A two-dimensional donor in a three-quarter disc: local-energy bounds

In effective atomic units, H = −½∇² − 1/r acts in the 2D continuum region r < 3, 0 < φ < 3π/2, with ψ = 0 at r = 3 and ψ = 0 on the flat part of the boundary. The wave function is regular at r = 0. Bound E, the lowest level with the angular factor sin(2φ/3), from both sides. Levels are counted within that sector.

Bounds, including intermediate ones, are rounded outwards (lower ones down, upper ones up). Gaps and shortfalls come from the printed numbers.

Removing the wall at r = 3 lowers every level, to the Coulomb level n = 2/3 + 1/2 = 7/6, so E ≥ −1²/(2·(7/6)²) ≥ −0.3674. A share 0.76 of the kinetic energy holds −1/r above its level n = 7/6, −(18/49)/0.76. The other 0.24 sees the empty cavity, whose lowest level exceeds 0.633, so E ≥ 0.24·0.633 − (18/49)/0.76 ≥ −0.3315. The tangent 1/r ≤ (2/9)/r² + 9/8 turns the empty cavity's Bessel order 2/3 into 0. That function's first positive zero exceeds 2.404, so E ≥ 2.404²/18 − 9/8 ≥ −0.8040.

The angular factor is an eigenfunction of the angular Laplacian with eigenvalue −4/9. Put r = 3x and write the radial function as r^(2/3) f(x). On 0 < x < 1,
  Hf = [−3x f″ − 7f′ − 18f]/(54x).
The boundary condition is f(1) = 0. If f > 0 inside, E lies between the extremes of the local energy e = Hf/f (Barta). For e to stay finite, f needs f′(0) = −(18/7)f(0) (the cusp) and f″(1) = −(7/3)f′(1).

For f = a₀ + a₁x + a₂x² + a₃x³ that means 18a₀ + 7a₁ = 0, a₀ + a₁ + a₂ + a₃ = 0 and 7a₁ + 20a₂ + 39a₃ = 0, so f = 133 − 342x + 303x² − 94x³ = (1 − x)(133 − 209x + 94x²). Then e = (16 − 282x)/(1197 − 1881x + 846x²), which is least at x = 1 and greatest at x = 0, so −133/81 ≤ E ≤ 16/1197.

Degree 4 allows:
  f = (1 − x)(77 − 121x + 86x² − 24x³) = 77 − 198x + 207x² − 110x³ + 24x⁴,
  f′ = −198 + 414x − 330x² + 96x³,
  f″ = 414 − 660x + 288x²,
  54x·Hf = −576x + 564x² + 444x³ − 432x⁴,
  e = (−96 − 2x + 72x²)/(693 − 1089x + 774x² − 216x³).
Expand both polynomials in x^j(1 − x)^(3 − j):
j | numerator | denominator | ratio
0 | −96 | 693 | −0.139
1 | −290 | 990 | −0.293
2 | −220 | 675 | −0.326
3 | −26 | 162 | −0.160
The denominators are positive, so f has no other zero and e is a weighted mean of the ratios. Rows 2 and 0, rounded outwards, prove −0.326 ≤ E ≤ −0.138. Subdivision sharpens that to −0.265 ≤ E ≤ −0.138, with e least near x = 0.66.

Degree 7 does better:
  f = (1 − x)(413 − 649x + 561x² − 329x³ + 141x⁴ − 41x⁵ + 6x⁶) = 413 − 1062x + 1210x² − 890x³ + 470x⁴ − 182x⁵ + 47x⁶ − 6x⁷,
  f′ = −1062 + 2420x − 2670x² + 1880x³ − 910x⁴ + 282x⁵ − 42x⁶,
  f″ = 2420 − 5340x + 5640x² − 3640x³ + 1410x⁴ − 252x⁵,
  54x·Hf = −5084x + 12930x² − 14060x³ + 8830x⁴ − 2928x⁵ + 204x⁶ + 108x⁷,
  e = (−2542 + 3923x − 3107x² + 1308x³ − 156x⁴ − 54x⁵)/(11151 − 17523x + 15147x² − 8883x³ + 3807x⁴ − 1107x⁵ + 162x⁶).
Expand both polynomials in x^j(1 − x)^(6 − j):
j | numerator | denominator | ratio
0 | −2542 | 11151 | −0.22796
1 | −11329 | 49383 | −0.22941
2 | −21622 | 94797 | −0.22809
3 | −22730 | 99495 | −0.22845
4 | −13774 | 60075 | −0.22928
5 | −4507 | 19737 | −0.22835
6 | −628 | 2754 | −0.22803
Rows 1 and 0, rounded outwards, prove −0.22942 ≤ E ≤ −0.22796. Subdivision sharpens that to −0.22866 ≤ E ≤ −0.22796, with e least near x = 0.66.

The next level in the sector is Δ ≈ 1.59 higher. Polynomials fitted to flatten e about a numerical solution's energy, checked exactly, give:
degree | lower | upper | gap/Δ | seconds
5 | −0.238 | −0.217 | 0.013 | 0.007
7 | −0.22869 | −0.22852 | 1.1e-4 | 0.01
9 | −0.22860377 | −0.22860303 | 4.7e-7 | 0.01

At E ≈ −0.2286 the eigenfunction's series begins 1 − 2.57x + 2.93x² − 2.17x³ + 1.17x⁴ − 0.504x⁵, and f/413 begins 1 − 2.57x + 2.93x² − 2.15x³ + 1.14x⁴ − 0.441x⁵. The printed f of degree 7 has ⟨r⟩ ≈ 1.291, against 1.291 for the eigenfunction (both uncertified). Its bounds are 4.4e-4 Δ apart, while its mean energy agrees with E to 1e-8 Δ. The comparison bounds fall short of the best upper bound by 0.087 Δ (free atom), 0.065 Δ (shared kinetic energy) and 0.36 Δ (inverse-square tangent).

Local-energy bounds on the same level as the outer wall moves:
outer wall's r | lower | upper
2.1 | 0.1147 | 0.1148
2.7 | −0.1611 | −0.1610
3 | −0.2287 | −0.2286
3.9 | −0.3229 | −0.3228
The level crosses zero between r = 2.1 and 2.7.